Extended Bose–Hubbard model on the body-centred cubic lattice at fixed chemical potential: moment bootstrap

Each site of the infinite body-centred cubic lattice holds any number of bosons, n = b†b. A site has 8 neighbours.
H = −Σ_⟨ij⟩ (b_i†b_j + h.c.) + 5 Σ_⟨ij⟩ n_i n_j + 30 Σ n_i(n_i − 1) − 47 Σ n_i.
Bound e, the lowest energy per site over all particle numbers.

Bounds and proved ranges are rounded outwards (lower ends down, upper ends up). Gaps come from the rounded bounds.

For a first lower bound, dropping (b_i − b_j)†(b_i − b_j) ≥ 0 and n_i n_j ≥ 0 from every bond leaves 30n(n − 1) − 55n on each site. For n = 0, 1, 2, … this convex function starts 0, −55, −50, 15, so e ≥ −55.

Trial states give the upper bounds −27.146 from a mean-field product with ⟨n⟩ = 0.94 and |⟨b⟩| = 0.35; −27.215 from a product of clusters of 4 sites. A pair gas starts from n = 1 everywhere, with energy −27. Exciting a bond to the normalized first-order correction to its two sites costs Δ = 55, with matrix element τ = 2. Let ψ be the square root of a distribution that excites disjoint bonds with weight y² each, y = 0.036. As ψ ≥ 0 and no off-diagonal element of H is positive, other hops can be dropped, and a bond that is excited with probability w adds at most w(Δ − 2τ/y). The monomer–dimer recursion gives w ≥ 0.001271. With 4 bonds per site that adds at most −0.285, so e ≤ −27.285.

The bootstrap works with the moments of a large periodic lattice's ground state, which stays a ground state when averaged over the space group, complex conjugation and the global phase. Let 1 be a neighbour of site 0, and average over the choices. Then
e = −47⟨n⟩ + 30⟨b†²b²⟩ − 8⟨b₀†b₁⟩ + 20⟨n₀n₁⟩.
Minimizing this under constraints that the ground state obeys gives a lower bound. For any operators O, the matrix ⟨O†O′⟩ is positive (positivity), and ⟨[H, O]⟩ = 0 (stationarity). As no O can lower the energy, the matrix G(O, O′) = ½⟨O†[H, O′] + O′†[H, O]⟩ is positive too (stability). For example,
G(b, b) = 47⟨n⟩ − 60⟨b†²b²⟩ + 8⟨b₀†b₁⟩ − 40⟨n₀n₁⟩
G(b†, b†) = −47 + 113⟨n⟩ + 60⟨b†²b²⟩ − 8⟨b₀†b₁⟩ + 40⟨n₀n₁⟩
G(n, n) = 8⟨b₀†b₁⟩
G(b², b²) = 34⟨b†²b²⟩ − 120⟨b†³b³⟩ + 16⟨b₀†²b₀b₁⟩ − 80⟨b₀†²b₁†b₀²b₁⟩
G(b†b², b†b²) = −13⟨b†²b²⟩ − 133⟨b†³b³⟩ − 60⟨b†⁴b⁴⟩ + 16⟨b₀†²b₀b₁⟩ − 40⟨b₀†²b₁†b₀²b₁⟩ + 8⟨b₀†³b₀²b₁⟩ − 40⟨b₀†³b₁†b₀³b₁⟩
G(b†², b†²) = −68 + 744⟨n⟩ + 686⟨b†²b²⟩ + 120⟨b†³b³⟩ − 32⟨b₀†b₁⟩ + 320⟨n₀n₁⟩ − 16⟨b₀†²b₀b₁⟩ + 80⟨b₀†²b₁†b₀²b₁⟩
G(b, b†b²) = −13⟨b†²b²⟩ − 60⟨b†³b³⟩ + 8⟨b₀†²b₀b₁⟩ − 40⟨b₀†²b₁†b₀²b₁⟩

The first rung is positivity for the operators 1, b₀², b₀³, and b, b† and n on site 0 and its 8 neighbours. Later rungs add stationarity and stability, which grow with the moments in use, and these groups of operators with their adjoints (not counting any that the first rung has):
hops (16 operators): b_i†b_j, n_j on bonds at site 0
cubics (82 operators): b_i, n_i b_i, n_i b_j, b_i†b_j² on the hops' bonds
pairs (33 operators): b_i², b_i b_j there
quartics (49 operators): b_i†²b_i², b_i†²b_i b_j, n_i n_j there
integers: ⟨O†(n₀ − m)(n₀ − m − 1)O′⟩ is positive, for m = 0…3 and O of degree 2 or less
Each dual certificate is checked in interval arithmetic. Its residual is controlled by a priori bounds ⟨b†ᵏbᵏ⟩ ≤ 2.0, 1.8, 0.84, 0.26, … for k = 1, 2, …, which follow from G(bᵏ, bᵏ) ≥ 0.

Each row keeps the earlier constraints. Where there was a choice, the first column shows the gap that each candidate would leave, and the best was taken. Gaps to −27.285 are relative to the size of the best trial state's retained hopping energy, which is 0.565.
gap if added | added | moments | largest matrix | e ≥ | gap | seconds (other candidates excluded)
– | first rung | 11 | 10 | −35.157 | 1393% | 0.04
– | stationarity and stability | 30 | 10 | −35.157 | 1393% | 0.04
hops 487%, cubics 555%, pairs 1393%, quartics 1389%, integers 1217% | hops | 124 | 26 | −30.035 | 487% | 0.2
cubics 336%, pairs 373%, quartics 358%, integers 380% | cubics | 157 | 50 | −29.182 | 336% | 0.3
pairs 328%, quartics 221%, integers 325% | quartics | 930 | 75 | −28.535 | 221% | 8
pairs 221%, integers 159% | integers | 930 | 75 | −28.183 | 159% | 8
– | pairs | 930 | 75 | −28.142 | 152% | 10
The last rung has 34 stationarity equations. Its gap is 372% without stability, 322% without quartics, 236% without hops, 221% without integers, 167% without cubics, 159% without pairs and still 152% without stationarity.

Some optimal moments of the first and last rungs follow. They are uncertified, and quantities at an optimum use their unrounded values. Extremizing a moment on the last rung, with the energy held below the best trial state's, proves a range for it. A dash marks a first-rung moment that isn't in e, or a range that wasn't calculated.
moment | first rung | last rung | proved range
⟨n⟩ | 0.94 | 0.88 | 0.71 to 1.01
⟨b†²b²⟩ | 0.00 | 0.06 | 0.006 to 0.14
⟨b₀†b₁⟩ | 0.94 | 0.33 | 0.05 to 0.42
⟨n₀n₁⟩ | 0.820 | 0.691 | –
⟨b†³b³⟩ | – | 0.001 | –
At the last optimum, G(b, b†b²)² ≤ G(b, b) G(b†b², b†b²) reads 0.473² ≤ 12.5 × 0.425. The bounds leave open whether the density is exactly 1. In all, −28.142 ≤ e ≤ −27.285.

With stationarity, stability, hops, cubics and quartics added, at other chemical potentials:
coefficient of Σ n | e ≥ | trial state's e | ⟨n⟩
−17 | −8.82 | −8.52 | 0.45 to 0.56
−32 | −17.21 | −16.02 | 0.48 to 0.82
−62 | −42.69 | −42.28 | 0.925 to 1.021
−77 | −57.61 | −57.28 | 0.97 to 1.10